Proving the ground-state spin of a Möbius ladder with 3 rungs as a site energy varies

The six sites have one orbital each, and the nine bonds are 1–2–3–4–5–6, 1–4, 1–6, 2–5 and 3–6. The Hamiltonian is H = −t Σ hᵢⱼ + U Σ nᵢ↑nᵢ↓ + V Σ (nᵢ − 1)(nⱼ − 1), where hᵢⱼ = Σσ (c†ᵢσ cⱼσ + h.c.) hops along a bond. Here t = 1, U = 4 and V = 2 on the bonds, so energies are in units of t.

Let H(λ) be this Hamiltonian with the energy of sites 1, 2 and 3 raised by λ. E(S) is the finite model's lowest energy with four electrons and total spin S. Which spin is lowest at each point of 2 ≤ λ ≤ 5?

Lower bounds are rounded down, intervals where the spin is proved are rounded inwards, and those that contain a crossing outwards. Percentages come from the printed intervals.

Values on a grid prove nothing in between, but each E is a minimum of functions linear in λ, and so is concave. It therefore lies above the chord through any two lower bounds, between their points, and below the straight line ⟨H(λ)⟩ of any one trial state, whose slope is that state's occupation of the shifted sites. The lower bounds below come from verified Cholesky factorizations (the numbers of multiplets are 105 for S = 0 and 105 for S = 1; 0.1 s in all), and the lines from the lowest state at each point, rounded upwards.

λ | E(0) ≥ | line above E(0) | E(1) ≥ | line above E(1) | other spins ≥
2 | −2.7760 | −5.1138 + 1.169λ | −3.0864 | −5.5552 + 1.2345λ | 0.4384
3 | −1.7207 | −3.96 + 0.7465λ | −1.9019 | −5.3153 + 1.1379λ | 1.5948
3.42 | −1.4314 | −3.5918 + 0.6318λ | −1.4319 | −5.1956 + 1.1006λ | 2.0650
3.5 | −1.3817 | −3.518 + 0.6104λ | −1.3441 | −5.1705 + 1.0933λ | 2.1538
5 | −0.7239 | −2.221 + 0.2995λ | 0.1730 | −4.3567 + 0.906λ | 3.7830

The lines above E(0) from λ = 3.5 and 5 meet at λ ≈ 4.17176, at a height of −0.9716. The nearest rival chord, under E(1), is at −0.6647 there and clears both ends too, so S = 0 on that whole interval. Between λ = 3 and 3.42, the chord under E(0) minus the line −5.3153 + 1.1379λ above E(1) goes from 0.1809 to −0.007718, which gives S = 1 from 3 up to 3.402. Between λ = 3.5 and 3.42, the chord under E(1) minus the line −3.518 + 0.6104λ above E(0) goes from 0.0375 to −0.001468, which gives S = 0 from 3.5 down to 3.424. The points were chosen one at a time, each near the middle of a long stretch that was still open. Using every interval's chords and the lines from its two ends, they decide this much:

point added | proved | share of the range left open
2 and 5 | S = 1 on (2, 2.56); S = 0 on (3.87, 5) | 44%
3 | S = 1 on (2, 3.28); S = 0 on (3.63, 5) | 12%
3.5 | S = 1 on (2, 3.409); S = 0 on (3.426, 5) | 0.57%
3.42 | S = 1 on (2, 3.4203); S = 0 on (3.4219, 5) | 0.053%

The triplet and the singlet cross somewhere in 3.4203 ≤ λ ≤ 3.4219. At λ = 3.42 their lines' slopes are 1.1006 and 0.6318, so raising λ favours the singlet.